Solvable potentials from below for a quartic potential on the line

(a) A particle on the line has H = −d²/dx² + V with V = 2x⁴ + 2|x|³ − |x| (ħ²/2m = 1). E₀ < E₁ < … are its levels among odd states. Bound the first levels from below, each by its own solvable potential, and enclose the spacing E₁ − E₀.
(b) As in (a), with V = 2x⁴ + 9|x|³ − |x|.

Bounds are rounded outwards (lower ones down, upper ones up). Percentages and bounds on E₁ − E₀ come from the rounded numbers as printed.

(a) Writing ψ = xf(|x|) makes f a radial function in 3 dimensions, with ∇²f = f″ + 2f′/x and weight x². Below, x stands for |x|.

By the min–max principle, V ≥ V₀ + C everywhere puts each level at least C above the matching level of V₀. The best V₀ can differ for each n.

Level n = 0. The harmonic potential V₀ = 4x² has levels eₙ = 2(4n + 3). Since
  V − V₀ + 23/15 = 2x⁴ + 2x³ − 4x² − x + 23/15 = (x − 3/4)²(2x² + 5x + 3/8) + 2(x − 13/16)² + 1/480 ≥ 0
min–max gives E₀ ≥ 6 − 23/15 = 67/15.

Level n = 1. The harmonic potential V₀ = 9x² has levels eₙ = 3(4n + 3). Since
  V − V₀ + 20/3 = 2x⁴ + 2x³ − 9x² − x + 20/3 = (x − 5/4)²(2x² + 7x + 11/8) + 4(x − 17/16)² + 1/384 ≥ 0
min–max gives E₁ ≥ 21 − 20/3 = 43/3.

Level n = 2. With the same comparison to V₀ = 9x², min–max gives E₂ ≥ 33 − 20/3 = 79/3.

Upper bounds. The eigenvalues of H on any two-dimensional subspace, its Ritz values, lie above E₀ and E₁ in turn. Take φ = x² e^(−5x) and the orthogonal χ = (x − 7/10)φ. Matrix elements are taken as (g, Hh) = ∫(g′h′ + Vgh). Averaging over the normalized φ², ⟨xⁿ⁺¹⟩/⟨xⁿ⟩ = (n + 7)/10, so ⟨1/x²⟩ = 10/3, ⟨1/x⟩ = 5/3, ⟨x⟩ = 7/10, ⟨x²⟩ = 14/25, ⟨x³⟩ = 63/125, ⟨x⁴⟩ = 63/125, ⟨x⁵⟩ = 693/1250 and ⟨x⁶⟩ = 2079/3125. Then
  (φ, Hφ) = ⟨2x⁴ + 2x³ − x + 25 − 20/x + 4/x²⟩ = 126/125 + 126/125 − 7/10 + 25 − 100/3 + 40/3 = 1579/250
  (φ, Hχ) = ⟨2x⁵ + 3x⁴/5 − 7x³/5 − x² + 257x/10 − 85/2 + 20/x − 14/(5x²)⟩ = 693/625 + 189/625 − 441/625 − 14/25 + 1799/100 − 85/2 + 100/3 − 28/3 = −911/2500
  (χ, Hχ) = ⟨2x⁶ − 4x⁵/5 − 91x⁴/50 − x³/50 + 132x²/5 − 6549x/100 + 225/4 − 91/(5x) + 49/(25x²)⟩ = 4158/3125 − 1386/3125 − 5733/6250 − 63/6250 + 1848/125 − 45843/1000 + 225/4 − 91/3 + 98/15 = 33767/25000
  ‖χ‖² = ⟨x² − 7x/5 + 49/100⟩ = 14/25 − 49/50 + 49/100 = 7/100
The Ritz values solve (E − 1579/250)(E − 33767/1750) = 829921/437500, so E₀ ≤ 2241/175 − √((11357/1750)² + 829921/437500) < 6.2 and E₁ ≤ 2241/175 + √((11357/1750)² + 829921/437500) < 19.5.

So 4.4 ≤ E₀ ≤ 6.2 and 14.3 ≤ E₁ ≤ 19.5, which gives 8.1 ≤ E₁ − E₀ ≤ 15.1. Numerically (not certified) the levels are 5.32, 16.77 and 30.50, so the lower bounds 4.4, 14.3 and 26.3 miss by 8.0%, 22% and 37% of the first spacing.

(b) Level n = 0. The harmonic potential V₀ = 9x² has levels eₙ = 3(4n + 3). Since
  V − V₀ + 5/3 = 2x⁴ + 9x³ − 9x² − x + 5/3 = x(x − 3/5)²(2x + 57/5) + (99/25)(x − 29/45)² + 124/5625 ≥ 0
min–max gives E₀ ≥ 9 − 5/3 = 22/3.

Level n = 1. The harmonic potential V₀ = 16x² has levels eₙ = 4(4n + 3). Since
  V − V₀ + 49/8 = 2x⁴ + 9x³ − 16x² − x + 49/8 = x(x − 1)²(2x + 13) + 8(x − 7/8)² ≥ 0
min–max gives E₁ ≥ 28 − 49/8 = 175/8.

Level n = 2. The harmonic potential V₀ = 81x²/4 has levels eₙ = (9/2)(4n + 3). Since
  V − V₀ + 65/6 = 2x⁴ + 9x³ − 81x²/4 − x + 65/6 = (x − 9/8)²(2x² + 27x/2 + 115/32) + 4(x − 5/4)² + 215/6144 ≥ 0
min–max gives E₂ ≥ 99/2 − 65/6 = 116/3.

Upper bounds. Take φ = x² e^(−6x) and the orthogonal χ = (x − 7/12)φ. Averaging over the normalized φ², ⟨xⁿ⁺¹⟩/⟨xⁿ⟩ = (n + 7)/12, so ⟨1/x²⟩ = 24/5, ⟨1/x⟩ = 2, ⟨x⟩ = 7/12, ⟨x²⟩ = 7/18, ⟨x³⟩ = 7/24, ⟨x⁴⟩ = 35/144, ⟨x⁵⟩ = 385/1728 and ⟨x⁶⟩ = 385/1728. Then
  (φ, Hφ) = ⟨2x⁴ + 9x³ − x + 36 − 24/x + 4/x²⟩ = 35/72 + 21/8 − 7/12 + 36 − 48 + 96/5 = 1751/180
  (φ, Hχ) = ⟨2x⁵ + 47x⁴/6 − 21x³/4 − x² + 439x/12 − 51 + 20/x − 7/(3x²)⟩ = 385/864 + 1645/864 − 49/32 − 7/18 + 3073/144 − 51 + 40 − 56/5 = −1859/4320
  (χ, Hχ) = ⟨2x⁶ + 20x⁵/3 − 707x⁴/72 + 33x³/16 + 223x²/6 − 11281x/144 + 225/4 − 91/(6x) + 49/(36x²)⟩ = 385/864 + 1925/1296 − 24745/10368 + 77/128 + 1561/108 − 78967/1728 + 225/4 − 91/3 + 98/15 = 1297/960
  ‖χ‖² = ⟨x² − 7x/6 + 49/144⟩ = 7/18 − 49/72 + 49/144 = 7/144
The Ritz values solve (E − 1751/180)(E − 3891/140) = 3455881/907200, so E₀ ≤ 11819/630 − √((11381/1260)² + 3455881/907200) < 9.6 and E₁ ≤ 11819/630 + √((11381/1260)² + 3455881/907200) < 28.1.

So 7.3 ≤ E₀ ≤ 9.6 and 21.8 ≤ E₁ ≤ 28.1, which gives 12.2 ≤ E₁ − E₀ ≤ 20.8. Numerically (not certified) the levels are 8.31, 24.32 and 42.87, so the lower bounds 7.3, 21.8 and 38.6 miss by 6.3%, 16% and 27% of the first spacing.